Gap at charge neutrality of a Dirac cone in a rectangular superlattice with plane group pg

In the infinite plane, H = σ·p + U + mσz with p = −i∇ and

U = 0.4 C₂ + 0.2 C₃
m = 0.3 − 0.3 C₁
C₁ = cos x
C₂ = sin x sin y
C₃ = sin 2x cos y

The coordinates are the phases of the reciprocal basis vectors b₁ and b₂, the second anticlockwise of the first, and energies are in units of ħ|b₁| times the cone's velocity. Reciprocal vectors G = (h, j) have integer entries, and |G|² = h² + 1.5j². Number the bands in order as …, −1, 1, …, continuing from the bare cones. Bound Δ = min E₁(k) − max E₋₁(k). Γ is the point k = 0.

Bounds, including those on ‖W‖ and |k| below, are rounded outwards (lower ones down, upper ones up). Percentages and bounds on Δ come from the printed numbers.

Subdivision bounds the two entries of W = U + mσz: −0.26 ≤ 0.3 − 0.3 C₁ + 0.4 C₂ + 0.2 C₃ ≤ 0.86 and −0.86 ≤ −0.3 + 0.3 C₁ + 0.4 C₂ + 0.2 C₃ ≤ 0.26. So ‖W‖ ≤ 0.86.

H has no lowest level, so a truncated matrix A gives no bound by itself. In the window |E| < 0.85, and for |k| ≤ 0.791, an omitted wave keeps a margin d = |G| − 0.791 − 0.86 − 0.85. If every d is positive, the omitted block of H − E has an inverse between ±1/d, even while W is being switched on. So by the Schur complement, with N states kept, bands −1 and 1 lie between levels N/2 and N/2 + 1 of A − R and the same levels of A + R, where R = Σ W|p⟩⟨p|W/d over the omitted states. A bound counts only if it falls inside the window. Where a coarse search puts the edges:

states | least d | E₋₁ at (0, 0), in A | certified | E₁ at (0, 0), in A | certified
18 | (√4 − 0.791) − 1.71 ≈ −0.50 | −0.2661 | no bound | 0.2661 | no bound
42 | (√9 − 0.791) − 1.71 ≈ 0.50 | −0.2654 | [−0.2662, −0.2647] | 0.2654 | [0.2647, 0.2662]
102 | (√22 − 0.791) − 1.71 ≈ 2.19 | −0.26534 | [−0.26535, −0.26533] | 0.26534 | [0.26533, 0.26535]

In A, E₋₁ is too low with 18 states, and E₁ is too high with 18 states. The lattice's symmetries, with the spin turned to match and time reversed for each reflection, leave 1/2 of the zone, a quadrilateral with corners X = (1/2, 0), X′ = (−1/2, 0), S = (1/2, 1/2) and S′ = (−1/2, 1/2).

k | bare cones | E₋₁ | E₁
(0, 0) | 0, 0 | [−0.266, −0.265] | [0.265, 0.266]
X | −0.50, 0.50 | [−0.429, −0.428] | [0.428, 0.429]
(0, 1/2) | −0.61, 0.61 | [−0.655, −0.654] | [0.654, 0.655]
S | −0.79, 0.79 | [−0.737, −0.736] | [0.736, 0.737]

A is affine in k. On a triangle, the top Ritz value of A + R in the centre's states up to band −1 is convex, and so greatest at a corner. Six triangles give E₋₁ ≤ −0.217:

corners | top Ritz value there
(0, 0), X′, (0, 1/4) | −0.217, −0.356, −0.312
(0, 1/4), X′, S′ | −0.316, −0.332, −0.682
(1/4, 0), (0, 0), (1/4, 1/8) | −0.328, −0.226, −0.353
(1/4, 1/8), (0, 0), (0, 1/4) | −0.341, −0.223, −0.367
X, (1/4, 0), (1/4, 1/8) | −0.415, −0.332, −0.352
X, S, S′ | −0.231, −0.668, −0.441

For E₁, add to A − R a large multiple of the projector on the centre's states up to band −1. By its rank, the least eigenvalue is still at most the level that bounds E₁. That is concave, and so least at a corner. Six triangles give E₁ ≥ 0.217:

corners | least eigenvalue there
(−1/4, 0), X′, (−1/4, 1/8) | 0.332, 0.415, 0.352
(0, 0), (−1/4, 0), (−1/4, 1/8) | 0.226, 0.328, 0.353
(0, 0), (−1/4, 1/8), (0, 1/4) | 0.223, 0.341, 0.367
(0, 1/4), X′, S′ | 0.315, 0.332, 0.681
X, (0, 0), (0, 1/4) | 0.356, 0.217, 0.311
X, S, S′ | 0.229, 0.668, 0.437

Conversely, E₋₁ ≥ −0.265346 at Γ and E₁ ≤ 0.265346 there too, so Δ ≤ 0.530692. The slack is the distance to that, as a share of its size. Now bisect the worst cell repeatedly, each half keeping its parent's bound if that is better.

triangles | max E₋₁ ≤ | min E₁ ≥ | Δ ≥ | slack | time
6 + 6 | −0.217 | 0.217 | 0.434 | 18% | 0.3 s
24 + 24 | −0.259 | 0.259 | 0.518 | 2.4% | 1.2 s
100 + 100 | −0.265338 | 0.265338 | 0.530676 | 0.0030% | 5.0 s

So 0.530676 ≤ Δ ≤ 0.530692. Discarding the cells whose bounds rule them out puts the maximum within 0.0048 of Γ and the minimum within 0.0048 of Γ, up to symmetry.